Weighted clusters for the spin-1/2 Heisenberg model on a 3/8-depleted body-centred cubic lattice, J = (1, −0.3)

Spins 1/2 sit on an infinite body-centred cubic lattice with 3/8 of its sites removed. Its 3D cell has five sites (A1, A2, B, C1, C2), and B(0,0,−1) is B shifted by (0,0,−1) cells. Each cell's twelve bonds form two symmetry classes:
class 1, J₁ = 1: A1–B, A1–B(0,0,−1), A2–B, A2–B(0,−1,0) (making sheets)
class 2, J₂ = −0.3: A1–C1, A1–C1(−1,0,0), A1–C2, A1–C2(1,0,0), A2–C1, A2–C1(−1,0,0), A2–C2(0,−1,1), A2–C2(1,−1,1) (making sheets)
H = Σ J Sᵢ·Sⱼ counts each bond once, with ħ = 1. Bound the ground-state energy per site, e.

Bounds are rounded outwards (lower ones down, upper ones up), and a tiny safety margin can shift even round values. Gaps and percentages come from the printed numbers.

Let c₁, c₂ be the means of ⟨S·S⟩ over each class. Then e = 0.8 c₁ − 0.48 c₂. Adding angular momenta shows −c₂ ≥ −1/4 on a bond and 4c₁ ≥ −3/2 on a four-arm star (B, A1, A2, A1(0,0,1), A2(0,1,0)). Multiplying by 0.48 and 0.2 and summing gives e ≥ −0.4200.

Any state bounds e from above. These repeat a unit along the given cell vectors, perhaps with commuting or disjoint gates on top, so that interval arithmetic can evaluate them on the infinite lattice.
optimized unit | repeated by | e ≤
five unentangled spins | (1,0,0) (0,1,0) (0,0,1) | −0.32 + 10⁻⁶
five spins with 12 commuting gates exp(−iθSᶻSᶻ), one a bond, in local axes | (1,0,0) (0,1,0) (0,0,1) | −0.3841
one 16-site and four 1-site clusters | (1,1,−1) (1,0,1) (1,−1,−1) | −0.3731
one 16-site and four 1-site clusters joined by three 4-site gates | (1,1,−1) (1,−1,1) (1,−1,−1) | −0.3884

For Anderson's cluster bound, spread one cell's total couplings, 4 for c₁ and −2.4 for c₂, over the matching terms in a cluster, to make an operator W. Averaged over its symmetry copies, ⟨W⟩ = 5e in the ground state, so e ≥ λ/5 for its lowest eigenvalue λ. The weights can be tuned, and other terms added with weights that cancel over equivalent places, since neither changes that average. These are six of 50 clusters tried with tuned weights, each the best trade-off of bound and simplicity in its size range, except V, picked as a weaker contrast:
I, a class-2 bond with three of its eight neighbours: A1, C1, A2, B, B(0,0,−1)
II, B with its four neighbours and three further sites: B, A1, A1(0,0,1), A2, A2(0,1,0), C1, C1(−1,0,0), B(0,−1,0)
III, a class-1 bond with its eight neighbours and one further site: A1, B, A2, A2(0,1,0), A1(0,0,1), C1, C1(−1,0,0), B(0,0,−1), A2(0,1,−1), C2, C2(1,0,0)
IV, A1 with its six neighbours and six further sites: A1, B, B(0,0,−1), A2, A2(0,1,−1), A2(0,1,0), A2(0,0,−1), A1(0,0,1), A1(0,0,−1), C1, C2, C1(−1,0,0), C2(1,0,0)
V, B with its four neighbours and eight further sites: B, A1, A2, A1(0,0,1), A2(0,1,0), C1, C1(−1,0,0), C2(0,0,1), C2(1,0,1), B(0,1,0), B(0,−1,0), B(0,0,1), B(0,0,−1)
VI, A1 with its six neighbours and eight further sites: A1, B, B(0,0,−1), A2, A2(0,1,−1), C1, C2, C1(−1,0,0), C2(1,0,0), A1(1,0,0), A1(−1,0,0), A2(0,1,0), A2(0,0,−1), A1(0,0,1), A1(0,0,−1)

The table has certified lower bounds on e, with the number of free weights in brackets. The gap is from a row's best bound to the best trial state's energy, relative to that energy's magnitude, 0.3884.
cluster | sites | bonds by class | equal weights | tuned weights | added pair terms | added four-site terms | gap | seconds
I | 5 | 3+2 | −0.5000 | −0.4801 (3) | none free | −0.4801 (4) | 24% | <0.1
II | 8 | 5+4 | −0.4283 | −0.4101 (5) | −0.4095 (9) | −0.4095 (40) | 5.4% | 0.4
III | 11 | 6+8 | −0.4250 | −0.4055 (8) | −0.3972 (18) | −0.3970 (144) | 2.2% | 16
IV | 13 | 8+8 | −0.4074 | −0.3974 (4) | −0.3952 (8) | not run | 1.8% | 1
V | 13 | 8+8 | −0.4491 | −0.4067 (1) | none free | none free | 4.7% | 0.9
VI | 15 | 8+12 | −0.4096 | −0.3974 (5) | −0.3952 (9) | not run | 1.8% | 16
On IV, tuned weights close 53% of the gap from −0.4074 and added pair terms 12%. The 11 sites of III beat the 13 of V by 0.0097.

Number the sites of IV from 1 to 13. Each row's terms share its weight evenly.
for | terms | equal weight | mean in a ground state of that W | tuned weight
c₁ | 1–2, 1–3 | 1 | −0.293 | 1.83
c₁ | 2–4, 3–5 | 1 | −0.355 | 0.7
c₁ | 2–6, 3–7 | 1 | −0.409 | 0.73
c₁ | 2–8, 3–9 | 1 | −0.409 | 0.74
c₂ | 1–10, 1–11, 1–12, 1–13 | −1.2 | 0.237 | −2.84
c₂ | 4–10, 4–12, 5–11, 5–13 | −1.2 | 0.238 | 0.44
Equal weights let c₁ be −0.409 on 2–6 but −0.293 on the equivalent 1–2. Tuning gives these two terms the weights 0.37 and 0.92, and both means become −0.360 in a mixture of the tuned W's lowest states. For total Sᶻ = 5/2, 7/2, 9/2, 11/2, 13/2, W's lowest levels are −1.9869, −1.9869, −1.9869, −0.9520, 0.4000, and no other sector goes below the least of them. With these rounded weights, interval Cholesky factorization proves W ≥ −1.9870, so e ≥ −0.3974.

That optimum still tells apart operators that the lattice makes equivalent. Added terms equalize the set below, the best of up to four tried, using one of the four further free weights.
added terms | mean beforehand | weight
S·S on 1–4, 1–5 | 0.228 | −0.4
S·S on 6–8, 7–9 | 0.250 | 0.4
The six earlier weights are now 1.88, 0.64, 0.74, 0.74, −3.05, 0.65. With this rounding, W ≥ −1.9792, so e ≥ −0.3959, a gain of 0.0015. The table's −0.3952 comes from a separate certificate, with all eight free weights tuned to seven decimals.

The best lower bound is the table's entry for IV with added pair terms, whose certificate isn't printed. So −0.3952 ≤ e ≤ −0.3884, which is 0.0684 to 0.0752 below the unentangled state's −0.32. Quantum Monte Carlo on 1080 sites at temperature 1/40 gives an uncertified −0.3896 ± 0.0001, 82% of the way from the lower bound to the upper.
uncertified mean | optimum of cluster IV | best trial state | difference × coefficient in e
c₁ | −0.3560 | −0.3513 | 0.0038
c₂ | 0.2299 | 0.2238 | 0.0029
The last column adds up to 0.0067, which differs from cluster IV's gap of 0.0068 owing to rounding.

Retuning cluster IV, without added terms, at other values of J₂ gives these bounds, beside its uncertified means:
J₂ | e ≥ | c₁ | c₂
−0.9 | −0.6255 | −0.34 | 0.24
−0.7 | −0.5482 | −0.35 | 0.24
−0.5 | −0.4719 | −0.35 | 0.24
−0.1 | −0.3267 | −0.37 | 0.21
0.1 | −0.3414 | −0.37 | −0.29
0.5 | −0.5379 | −0.35 | −0.32
Used as a trial state at another J₂, the original ground state has energy e + (1.6 c₂)(J₂ + 0.3), which can't be below that row's bound. Since e ≤ −0.3884, J₂ = −0.1 gives c₂ ≥ (−0.3267 + 0.3884)/0.32 ≥ 0.192 and J₂ = −0.9 gives c₂ ≤ (−0.6255 + 0.3884)/(−0.96) ≤ 0.247.